Bounding H² instead of H: the Majorana–Hubbard model on a graph of six sites and seven bonds

The γᵢ are Hermitian, with γᵢγⱼ + γⱼγᵢ = 2δᵢⱼ, and act on 8 states, of both fermion parities. A string is a Hermitian product such as iγ₁γ₂, and squares to 1. Enclose the lowest eigenvalue E₀ of
  (a) H = iγ₁γ₂ + iγ₁γ₃ + iγ₂γ₃ + iγ₂γ₄ + iγ₃γ₅ + iγ₄γ₅ + iγ₄γ₆ + 3γ₂γ₃γ₄γ₅
  (b) H = iγ₁γ₂ + iγ₁γ₃ − iγ₂γ₃ − iγ₂γ₄ + iγ₃γ₅ − iγ₄γ₅ − iγ₄γ₆ + 3γ₂γ₃γ₄γ₅

Bounds are rounded outwards (lower ones down, upper ones up). Percentages come from the rounded numbers as printed.

(a) A sum Σ aP of mutually anticommuting strings squares to Σ a², so it is at least −√(Σ a²). Splitting the terms into such groups,
  iγ₁γ₂ + iγ₁γ₃ + 3γ₂γ₃γ₄γ₅ ≥ −√(1 + 1 + 9) = −√11
  iγ₂γ₃ + iγ₃γ₅ ≥ −√(1 + 1) = −√2
  iγ₂γ₄ + iγ₄γ₅ + iγ₄γ₆ ≥ −√(1 + 1 + 1) = −√3
and E₀ ≥ −√2 − √3 − √11 ≥ −6.4629.

In H², only commuting pairs leave cross terms:
  2(iγ₁γ₂)(iγ₃γ₅) = −2γ₁γ₂γ₃γ₅
  2(iγ₁γ₂)(iγ₄γ₅) = −2γ₁γ₂γ₄γ₅
  2(iγ₁γ₂)(iγ₄γ₆) = −2γ₁γ₂γ₄γ₆
  2(iγ₁γ₃)(iγ₂γ₄) = 2γ₁γ₂γ₃γ₄
  2(iγ₁γ₃)(iγ₄γ₅) = −2γ₁γ₃γ₄γ₅
  2(iγ₁γ₃)(iγ₄γ₆) = −2γ₁γ₃γ₄γ₆
  2(iγ₂γ₃)(iγ₄γ₅) = −2γ₂γ₃γ₄γ₅
  2(iγ₂γ₃)(iγ₄γ₆) = −2γ₂γ₃γ₄γ₆
  2(iγ₂γ₃)(3γ₂γ₃γ₄γ₅) = −6iγ₄γ₅
  2(iγ₂γ₄)(iγ₃γ₅) = 2γ₂γ₃γ₄γ₅
  2(iγ₂γ₄)(3γ₂γ₃γ₄γ₅) = 6iγ₃γ₅
  2(iγ₃γ₅)(iγ₄γ₆) = 2γ₃γ₄γ₅γ₆
  2(iγ₃γ₅)(3γ₂γ₃γ₄γ₅) = 6iγ₂γ₄
  2(iγ₄γ₅)(3γ₂γ₃γ₄γ₅) = −6iγ₂γ₃
So H² = 16 − 6iγ₂γ₃ − 2γ₁γ₂γ₃γ₅ − 2γ₁γ₂γ₄γ₅ − 2γ₁γ₂γ₄γ₆ − 2γ₁γ₃γ₄γ₅ + 2γ₁γ₂γ₃γ₄ − 2γ₁γ₃γ₄γ₆ − 2γ₂γ₃γ₄γ₆ − 6iγ₄γ₅ + 6iγ₃γ₅ + 2γ₃γ₄γ₅γ₆ + 6iγ₂γ₄. Shifting H cancels iγ₃γ₅ and iγ₂γ₄: (H − 3)² = 25 − 12iγ₂γ₃ − 6iγ₁γ₃ − 2γ₁γ₂γ₃γ₅ − 2γ₁γ₂γ₄γ₅ − 2γ₁γ₂γ₄γ₆ − 2γ₁γ₃γ₄γ₅ − 6iγ₁γ₂ + 2γ₁γ₂γ₃γ₄ − 2γ₁γ₃γ₄γ₆ − 18γ₂γ₃γ₄γ₅ − 2γ₂γ₃γ₄γ₆ − 12iγ₄γ₅ + 2γ₃γ₄γ₅γ₆ − 6iγ₄γ₆.

Grouping again,
  −6iγ₁γ₂ − 6iγ₁γ₃ − 12iγ₂γ₃ ≤ √(36 + 36 + 144) = 6√6
  2γ₁γ₂γ₃γ₄ − 2γ₁γ₂γ₄γ₅ − 2γ₁γ₃γ₄γ₅ − 18γ₂γ₃γ₄γ₅ − 6iγ₄γ₆ ≤ √(4 + 4 + 4 + 324 + 36) = 2√93
  −12iγ₄γ₅ − 2γ₁γ₂γ₄γ₆ − 2γ₁γ₃γ₄γ₆ − 2γ₂γ₃γ₄γ₆ ≤ √(144 + 4 + 4 + 4) = 2√39
  −2γ₁γ₂γ₃γ₅ + 2γ₃γ₄γ₅γ₆ ≤ 4 (term by term)
Thus (H − 3)² ≤ 29 + 6√6 + 2√39 + 2√93 and E₀ ≥ −5.6876.

For an upper bound, start from the uniform mixture with iγ₂γ₃ = iγ₄γ₅ = −1. With c = cos θ and s = sin θ, U = exp(iθG/2) has U†PU = cP + i·sPG if P anticommutes with G. Apply U in turn for
  G = iγ₁γ₃, c₁ = 24/25, s₁ = 7/25
  G = iγ₁γ₂, c₂ = 24/25, s₂ = −7/25
  G = γ₂γ₃γ₅γ₆, c₃ = 40/41, s₃ = 9/41
Only products of the fixed strings have nonzero means in the starting state, so ⟨iγ₁γ₂⟩ = −s₁c₃ = −56/205, ⟨iγ₁γ₃⟩ = c₁s₂c₃ = −1344/5125, ⟨iγ₂γ₃⟩ = −c₁c₂ = −576/625, ⟨iγ₂γ₄⟩ = ⟨iγ₃γ₅⟩ = 0, ⟨iγ₄γ₅⟩ = −c₃ = −40/41, ⟨iγ₄γ₆⟩ = −c₁c₂s₃ = −5184/25625, ⟨γ₂γ₃γ₄γ₅⟩ = −c₁c₂c₃ = −4608/5125. This gives ⟨H⟩ = −56/205 − 1344/5125 − 576/625 − 40/41 − 5184/25625 + 3·(−4608/5125) ≤ −5.3322.

Hence −5.6876 ≤ E₀ ≤ −5.3322, a gap of 6.7% of the trial energy's depth below the spectrum's mean (at 0). Numerically (uncertified) E₀ ≈ −5.4766, so the lower bound has 59% of the slack.

(b) Grouping the terms,
  iγ₁γ₂ + iγ₁γ₃ + 3γ₂γ₃γ₄γ₅ ≥ −√(1 + 1 + 9) = −√11
  −iγ₂γ₃ + iγ₃γ₅ ≥ −√(1 + 1) = −√2
  −iγ₂γ₄ − iγ₄γ₅ − iγ₄γ₆ ≥ −√(1 + 1 + 1) = −√3
and E₀ ≥ −√2 − √3 − √11 ≥ −6.4629.

The cross terms are
  2(iγ₁γ₂)(iγ₃γ₅) = −2γ₁γ₂γ₃γ₅
  2(iγ₁γ₂)(−iγ₄γ₅) = 2γ₁γ₂γ₄γ₅
  2(iγ₁γ₂)(−iγ₄γ₆) = 2γ₁γ₂γ₄γ₆
  2(iγ₁γ₃)(−iγ₂γ₄) = −2γ₁γ₂γ₃γ₄
  2(iγ₁γ₃)(−iγ₄γ₅) = 2γ₁γ₃γ₄γ₅
  2(iγ₁γ₃)(−iγ₄γ₆) = 2γ₁γ₃γ₄γ₆
  2(−iγ₂γ₃)(−iγ₄γ₅) = −2γ₂γ₃γ₄γ₅
  2(−iγ₂γ₃)(−iγ₄γ₆) = −2γ₂γ₃γ₄γ₆
  2(−iγ₂γ₃)(3γ₂γ₃γ₄γ₅) = 6iγ₄γ₅
  2(−iγ₂γ₄)(iγ₃γ₅) = −2γ₂γ₃γ₄γ₅
  2(−iγ₂γ₄)(3γ₂γ₃γ₄γ₅) = −6iγ₃γ₅
  2(iγ₃γ₅)(−iγ₄γ₆) = −2γ₃γ₄γ₅γ₆
  2(iγ₃γ₅)(3γ₂γ₃γ₄γ₅) = 6iγ₂γ₄
  2(−iγ₄γ₅)(3γ₂γ₃γ₄γ₅) = 6iγ₂γ₃
So H² = 16 + 6iγ₂γ₃ − 2γ₁γ₂γ₃γ₅ + 2γ₁γ₂γ₄γ₅ + 2γ₁γ₂γ₄γ₆ + 2γ₁γ₃γ₄γ₅ − 2γ₁γ₂γ₃γ₄ + 2γ₁γ₃γ₄γ₆ − 4γ₂γ₃γ₄γ₅ − 2γ₂γ₃γ₄γ₆ + 6iγ₄γ₅ − 6iγ₃γ₅ − 2γ₃γ₄γ₅γ₆ + 6iγ₂γ₄.

Grouping again,
  6iγ₂γ₃ + 6iγ₂γ₄ + 2γ₁γ₃γ₄γ₅ + 2γ₁γ₃γ₄γ₆ − 2γ₃γ₄γ₅γ₆ ≤ √(36 + 36 + 4 + 4 + 4) = 2√21
  −2γ₁γ₂γ₃γ₄ − 6iγ₃γ₅ + 6iγ₄γ₅ − 2γ₂γ₃γ₄γ₆ ≤ √(4 + 36 + 36 + 4) = 4√5
  −2γ₁γ₂γ₃γ₅ + 2γ₁γ₂γ₄γ₅ − 4γ₂γ₃γ₄γ₅ ≤ √(4 + 4 + 16) = 2√6
  2γ₁γ₂γ₄γ₆ ≤ 2
Thus H² ≤ 18 + 4√5 + 2√6 + 2√21 and E₀ ≥ −6.4038.

For an upper bound, start from the state with iγ₁γ₂ = iγ₃γ₅ = −1, iγ₄γ₆ = 1. Apply U in turn for
  G = iγ₂γ₆, c₁ = 3/5, s₁ = 4/5
  G = iγ₃γ₄, c₂ = 4/5, s₂ = −3/5
  G = iγ₁γ₃, c₃ = 24/25, s₃ = 7/25
  G = iγ₁γ₅, c₄ = 40/41, s₄ = 9/41
Then ⟨iγ₁γ₂⟩ = −c₁c₃c₄ − s₁s₂s₃c₄ = −2208/5125, ⟨iγ₁γ₃⟩ = −c₂c₃s₄ = −864/5125, ⟨iγ₂γ₃⟩ = −s₁s₂c₃ + c₁s₃ = 393/625, ⟨iγ₂γ₄⟩ = s₁c₂ = 16/25, ⟨iγ₃γ₅⟩ = −c₂c₃c₄ = −768/1025, ⟨iγ₄γ₅⟩ = −s₂c₄ = 24/41, ⟨iγ₄γ₆⟩ = c₁c₂ = 12/25, ⟨γ₂γ₃γ₄γ₅⟩ = −s₁c₃c₄ + c₁s₂s₃c₄ = −4344/5125. This gives ⟨H⟩ = −2208/5125 − 864/5125 − 393/625 − 16/25 − 768/1025 − 24/41 − 12/25 + 3·(−4344/5125) ≤ −6.2256.

Hence −6.4038 ≤ E₀ ≤ −6.2256, a gap of 2.9% of the trial energy's depth below the spectrum's mean (at 0). Numerically E₀ ≈ −6.3139, so the lower bound has 50% of the slack.